Do 6dσ and 6hδ cross in LiH³⁺?

An electron in ℝ³ has H = −½Δ − 3/r_A − 1/r_B in atomic units, with A and B fixed R apart. In ξ = (r_A+r_B)/R and η = (r_B−r_A)/R, the level 6dσ has axial angular momentum m = 0, 3 nodes in ξ and 2 nodes in η, and 6hδ has m = 2, no node in ξ and 3 nodes in η (the names are those of the united atom). Are their energies E(R) ever equal?

Bounds are rounded outwards (lower ones down, upper ones up). The column "apart by at least" and the percentage come from the printed bounds.

6dσ starts from charge 4's 6d as −2/9 − 0.004233R². 4sσ, 5pσ and 6dσ never cross, so at large R they end at −9/32 (n = 4 on A), −9/50 (n = 5 on A) and −1/8 (n = 6 on A), 6dσ with parabolic numbers n₁ = 3, n₂ = 2. There it is about −1/8 − 1/R + 3/R².
6hδ starts from charge 4's 6h as −2/9 − 0.0002072R². 3dδ, 4fδ, 5gδ and 6hδ never cross, so at large R they end at −1/2 (n = 3 on A), −9/32 (n = 4 on A), −9/50 (n = 5 on A) and −1/8 (n = 6 on A), 6hδ with parabolic numbers n₁ = 0, n₂ = 3. There it is about −1/8 − 1/R − 9/R².
These series put 6dσ lower at small R and 6hδ lower at large R.

With E = −2p²/R², 2r_Ar_B(H−E) is the sum of X = −∂(ξ²−1)∂ + m²/(ξ²−1) + p²(ξ²−1) − 4Rξ on ξ > 1 and Y = −∂(1−η²)∂ + m²/(1−η²) + p²(1−η²) − 2Rη on |η| < 1. 6dσ pairs X's fourth eigenvalue α with Y's third β, and 6hδ the lowest with the fourth. As α + β grows with p and vanishes at the level, a level is above a trial energy exactly when its α + β > 0 there. On Laguerre and Legendre series, X and Y are diagonal plus a sum of squares. Dropping the squares beyond a cut gives exact floors under α and β, and zeroing the coefficients beyond it gives ceilings.
At R = 4 and p = 1.35, 6dσ has α ≤ −8.8 and β ≤ 8.4, so α + β ≤ −0.4; 6hδ has α ≥ −30.9 and β ≥ 31.1, so α + β ≥ 0.2. So 6dσ < −2(1.35/4)² < 6hδ.
At R = 6 and p = 2, 6dσ has α ≥ −9.6 and β ≥ 10.6, so α + β ≥ 1; 6hδ has α ≤ −33.5 and β ≤ 32.7, so α + β ≤ −0.8. So 6hδ < −2(2/6)² < 6dσ.
Hence they cross between 4 and 6. At 6, cuts at N Laguerre and L Legendre terms give:
N | L | 6hδ | 6dσ | apart by at least | time
5 | 5 | [−0.252, −0.226] | [−0.224, −0.210] | 0.002 | 10 ms
6 | 7 | [−0.2290, −0.2287] | [−0.2152, −0.2149] | 0.0135 | 10 ms

Bisecting [4, 6], with cuts that enclose each level to 1/30 of their difference before rounding:
R | 6dσ | 6hδ | lower | N, L (each the larger of the two levels')
5 | [−0.2235, −0.2234] | [−0.2271, −0.2269] | 6hδ | 6, 8
4.5 | [−0.2280, −0.2279] | [−0.2263, −0.2261] | 6dσ | 6, 7
4.8 | [−0.2253, −0.2252] | [−0.2267, −0.2266] | 6hδ | 6, 8
4.6 | [−0.22704, −0.22703] | [−0.22634, −0.22633] | 6dσ | 6, 8
4.7 | [−0.22613, −0.22612] | [−0.22650, −0.22649] | 6hδ | 6, 8
4.65 | [−0.22659, −0.22657] | [−0.22642, −0.22641] | 6dσ | 6, 8
4.68 | [−0.22631, −0.22630] | [−0.22647, −0.22646] | 6hδ | 6, 8
4.66 | [−0.226491, −0.226488] | [−0.226432, −0.226429] | 6dσ | 6, 8
4.67 | [−0.226399, −0.226397] | [−0.226448, −0.226446] | 6hδ | 6, 9
A crossing lies in [4.66, 4.67], a range of 0.21%. The product RE falls as R grows, by the virial theorem, so the energy there is between 4.67×(−0.2264)/4.66 ≥ −0.22689 and 4.66×(−0.22648)/4.67 ≤ −0.22599, using long cuts for 6dσ's floor at 4.67 and its ceiling at 4.66.

There, uncertified, 6dσ has kinetic energy 0.184, ⟨ξ⟩ = 2.69 and ⟨η⟩ = −0.29 in its eigenfunctions of X and Y, and 6hδ has 0.234, 3.53 and −0.05, so the slopes differ by 0.050/4.66 ≈ 0.011.

Since RE falls, on a stretch [x, y] the difference 6dσ − 6hδ is at least (y × 6dσ's floor at y − x × 6hδ's ceiling at x)/y:
on [9.9, 12], (9.9×0.232 − 12×0.184)/12 ≥ 0.00740;
on [8.6, 9.9], (8.6×0.232 − 9.9×0.192)/9.9 ≥ 0.00953;
on [7.62, 8.6], (7.62×0.231 − 8.6×0.199)/8.6 ≥ 0.00567;
on [6.93, 7.62], (6.93×0.23 − 7.62×0.204)/7.62 ≥ 0.00517;
on [6.43, 6.93], (6.43×0.229 − 6.93×0.209)/6.93 ≥ 0.00347;
on [6.06, 6.43], (6.06×0.228 − 6.43×0.212)/6.43 ≥ 0.00288;
on [6, 6.06], (6×0.228 − 6.06×0.215)/6.06 ≥ 0.0107.
That excludes a crossing from 6 to 12.